Weighted cluster bounds for the ionic Hubbard model on the plaquette ladder at n = 1/4

Spin-½ electrons move on an infinite one-dimensional lattice with sites A, B, C and D in each cell. Each cell's bonds, with the far end's cell offset in brackets, are of three types:
  α (in plaquettes): A–B, C–D, with t = 1
  β (in plaquettes): A–C, B–D, with t = 1
  γ (between plaquettes): B–A(1), D–C(1), with t = 0.8
Each site has three bonds.

  H = −Σ_bonds t T_ij + Σ_sites [U d_i + ε n_i],

with T_ij = Σ_σ (c†_iσ c_jσ + h.c.), n_i = n_i↑ + n_i↓ and d_i = n_i↑ n_i↓. Here U = 1; ε = 0.5 on A and D; ε = −0.5 on B and C. There are n = 1/4 electrons per site, or 1 per cell, and e is the ground-state energy per site. How well do clusters of 2 to 8 sites, and stars, bound e from below?

Bounds are rounded outwards (lower ones down, upper ones up), and levels are rounded down unless marked “about”. Unless stated otherwise, gaps and percentages come from the printed numbers.

Single bonds. Sharing each site's terms equally among its bonds writes H − μ Σ n_i, with μ = −3, as a sum of two-site operators h.
  α, 2 per cell (1 = A, 2 = B): h = −T_12 + (1/3)(d_1 + d_2) + (7/6) n_1 + (5/6) n_2. With N = 0 to 4 electrons the lowest levels are 0, 1 − (1/6)√37 ≥ −0.0138, 0.1363, 10/3 − (1/6)√37 ≥ 2.3195 and 14/3.
  β, 2 per cell (1 = A, 2 = C): the same h as α.
  γ, 2 per cell (1 = B, 2 = A): h = −0.8 T_12 + (1/3)(d_1 + d_2) + (5/6) n_1 + (7/6) n_2. The levels are 0, 1 − (1/30)√601 ≥ 0.1828, 0.5301, 10/3 − (1/30)√601 ≥ 2.5161 and 14/3.
A cell has ⟨Σ n_i⟩ = 1, so e ≥ [2 × (−0.0138) + 2 × (−0.0138) + 2 × (0) − 3]/4 = −0.7638.

Stars. Give each site its own terms, with μ = −2, and half of each of its bonds. Its neighbours then enter through a single orbital 2, with hopping ½√(Σt²).
  A and D: Σt² = 2 × 1² + 0.8², so h = −√0.66 T_12 + d_1 + 2.5 n_1, with lowest levels 0, 1.25 − 0.05√889 ≥ −0.2409, −0.4762, 4.25 − 0.05√1489 ≥ 2.3206 and 6 for N = 0 to 4.
  B and C: Σt² = 2 × 1² + 0.8², so h = −√0.66 T_12 + d_1 + 1.5 n_1, with lowest levels 0, 0.75 − 0.05√489 ≥ −0.3557, −0.6912, 2.75 − 0.05√889 ≥ 1.2591 and 4 for N = 0 to 4.
So e ≥ [2 × (−0.4762) + 2 × (−0.6912) − 2]/4 = −1.0837.

Upper bounds come from trial states. Uncorrelated sites, filled at random so as to minimize just the on-site terms, have energy −0.125. A Hartree–Fock state with no appreciable local spins and about equal densities on equivalent sites gives e ≤ −0.6514. Matrix-product states of bond dimension 16, 40 and 100 give e ≤ −0.6517, −0.6535 and −0.6538. A gap is the distance from a lower bound to −0.6538, relative to the energy −0.125 + 0.6538 = 0.5288 gained over the uncorrelated sites.

Anderson's clusters. Averaging a ground state over the lattice's symmetries keeps its energy and gives equivalent terms equal means. The equivalent sites are A ~ D and B ~ C. So if a cluster operator h has the same total coefficient, for each type of term, as one cell of H − μ Σ n_i, then 4e − μ = ⟨h⟩, which is at least the lowest level λ of h over all sectors of particle number and Sᶻ. Each bound has its own best μ, and a cluster's means refer to a mixture of the lowest states of h with the right density. Several clusters (I, II, …) may share h, and then their λ add. In equal sharing, each of them counts once for every symmetric copy that it has per cell. The table gives the lower bound on e when each total is shared equally, and when the shares are optimized. Sites are named by position, so B1 is site B of cell 1.
row | sites | shape | bonds | largest sector | equal weights | optimized | gap | seconds
(a) | A0 B0 C0; B0 D0 A1 | path; path | 1α 1β; 1β 1γ | 9 | −0.8163 | −0.7111 | 11% | 0.1
(b) | A0 B0 D0 A1 | star | 1α 1β 1γ | 36 | −0.7146 | −0.7111 | 11% | <0.1
(c) | A0 B0 C0 D0 A1 | 4-ring, one dangling site | 2α 2β 1γ | 100 | −0.7292 | −0.7033 | 9.4% | 0.1
(d) | A0 B0 C0 D0 A1 C1 | two 4-rings | 2α 3β 2γ | 400 | −0.7267 | −0.6988 | 8.5% | 0.3
(e) | A0 B0 C0 D0 A1 B1 C1 | two 4-rings, one dangling site | 3α 3β 2γ | 1225 | −0.7505 | −0.6976 | 8.3% | 1
(f) | A0 B0 C0 D0 A1 B1 C1 D1 | three 4-rings | 4α 4β 2γ | 4900 | −0.7609 | −0.6975 | 8.3% | 11
With equal weights (c), (d), (e) and (f) each lose to some smaller cluster. Optimized, (a) with 3 sites beats every equal-weight row.

Number the sites as listed, from 1. Row (a) has bonds α 12, β 13 in I and β 12, γ 13 in II. Its optimized weights, at μ = −2.84, round to
  h on I = −2 T_12 − 0.97 T_13 + 0.66 d_1 + 0.66 d_2 + 0.67 d_3 + 3.54 n_1 + 1.67 n_2 + 0.81 n_3.
  h on II = −1.03 T_12 − 1.6 T_13 + 0.67 d_2 + 0.67 d_3 + 0.67 d_1 + 1.23 n_2 + 1.91 n_3 + 2.2 n_1.
With 0, 1, 2, … electrons the lowest levels are about 0.000, −0.004, 0.19, 1.49, 3.11, 8.39, 14.03 on I; 0.000, −0.001, 0.21, 1.85, 3.85, 8.13, 12.69 on II. The proved minima give e ≥ [−0.0044 − 0.0012 − 2.84]/4 = −0.7114. A separate certificate, not shown, has less rounded coefficients, and its own minima over all particle numbers give −0.7111.

Row (c) has bonds α 12 34, β 13 24, γ 25. Its optimized weights, at μ = −2.66, round to
  h = −1.15 T_12 − 0.85 T_34 − 0.85 T_13 − 1.15 T_24 − 1.6 T_25 + 0.8 d_1 + 0.79 d_4 + 0.41 d_5 + 1.31 d_2 + 0.69 d_3 + 2.26 n_1 + 2.26 n_4 + 1.8 n_5 + 3.06 n_2 + 1.26 n_3.
The levels are about 0.00, −0.153, −0.152, 0.92, 2.20, 4.61, 7.40, 10.48, 13.67, 19.24, 25.28. The proved minimum gives e ≥ [−0.1531 − 2.66]/4 ≥ −0.7033.

Row (d) has bonds α 12 34, β 13 24 56, γ 25 46. Its optimized weights, at μ = −2.7, round to
  h = −0.81 T_12 − 1.19 T_34 − 0.41 T_13 − 1.21 T_24 − 0.38 T_56 − 0.64 T_25 − 0.96 T_46 + 0.4 d_1 + 1.23 d_4 + 0.37 d_5 + 0.97 d_2 + 0.54 d_3 + 0.49 d_6 + 1.39 n_1 + 3.86 n_4 + 1.15 n_5 + 2.1 n_2 + 1.26 n_3 + 1.04 n_6.
The levels are about 0.00, −0.097, −0.094, 0.77, 1.73, 3.00, 4.34, 6.23, 8.22, 10.93, 13.91, 19.44, 25.60. The proved minimum gives e ≥ [−0.0966 − 2.7]/4 ≥ −0.6992. A separate certificate with less rounded coefficients gives −0.6988.

Row (e) has bonds α 12 34 56, β 13 24 57, γ 25 47. In its certificate, at μ = −2.72, h is the sum over rows of the coefficient times the average of the operators.
operators | equal share | mean at equal shares (uncertified) | optimized coefficient, rounded
T_ij on α bonds, total −2:
  T_12 | 1/3 | 0.50 | −0.63
  T_34 | 1/3 | 0.49 | −0.7
  T_56 | 1/3 | 0.26 | −0.67
T_ij on β bonds, total −2:
  T_13 | 1/3 | 0.32 | −0.2
  T_24 | 1/3 | 0.77 | −1.08
  T_57 | 1/3 | 0.56 | −0.72
T_ij on γ bonds, total −1.6:
  T_25 | 1/2 | 0.71 | −0.97
  T_47 | 1/2 | 0.62 | −0.63
d_i on A and D, total 2:
  d_1 | 1/3 | 0.002 | 0.25
  d_4 | 1/3 | 0.02 | 0.89
  d_5 | 1/3 | 0.01 | 0.86
d_i on B and C, total 2:
  d_2 | 1/4 | 0.06 | 1.03
  d_3 | 1/4 | 0.01 | 0.28
  d_6 | 1/4 | 0.0007 | 0.18
  d_7 | 1/4 | 0.02 | 0.51
n_i on A and D, total 6.44:
  n_1 | 1/3 | 0.12 | 0.95
  n_4 | 1/3 | 0.28 | 2.78
  n_5 | 1/3 | 0.24 | 2.71
n_i on B and C, total 4.44:
  n_2 | 1/4 | 0.53 | 2.12
  n_3 | 1/4 | 0.21 | 0.72
  n_6 | 1/4 | 0.07 | 0.53
  n_7 | 1/4 | 0.34 | 1.07
The levels are about 0.00, −0.070, −0.070, 0.33, 0.81, 1.70, 2.63, 3.69, 4.78, 6.81, 9.03, 12.20, 15.75, 20.64, 25.76. The proved minimum gives e ≥ [−0.0705 − 2.72]/4 ≥ −0.6977. A separate certificate with less rounded coefficients gives −0.6976. Equal weights let ⟨n_2⟩ exceed ⟨n_6⟩ by 0.46, and the optimum brings both to about 0.29.

Reweighting (e) gains 0.0529, or 55% of its gap at equal weights. By the unrounded bounds of separate runs, reweighting only n_i gives 99% of that gain, only T_ij gives 97% and only d_i gives 36%. Reweighting all but n_i gives 98%, all but T_ij gives over 99% and all but d_i gives 99%.

The gap 0.0438 of (e) splits among the terms of H by the difference of their uncertified means:
term | coefficient per site | mean in the bound | in the best trial state | part of the gap
T_ij on α bonds | −0.5 | 0.4913 | 0.4526 | 0.0194
T_ij on γ bonds | −0.4 | 0.4908 | 0.4278 | 0.0252
n_i on A and D | 0.25 | 0.2072 | 0.2042 | −0.0008
n_i on B and C | −0.25 | 0.2928 | 0.2958 | −0.0008
Three smaller terms, not listed, make up 0.0006. These approximate parts add up to 0.0436.

Result: −0.6975 ≤ e ≤ −0.6538, a gap of 8.3%. The lower bound comes from row (f), by a separate certificate that is not shown.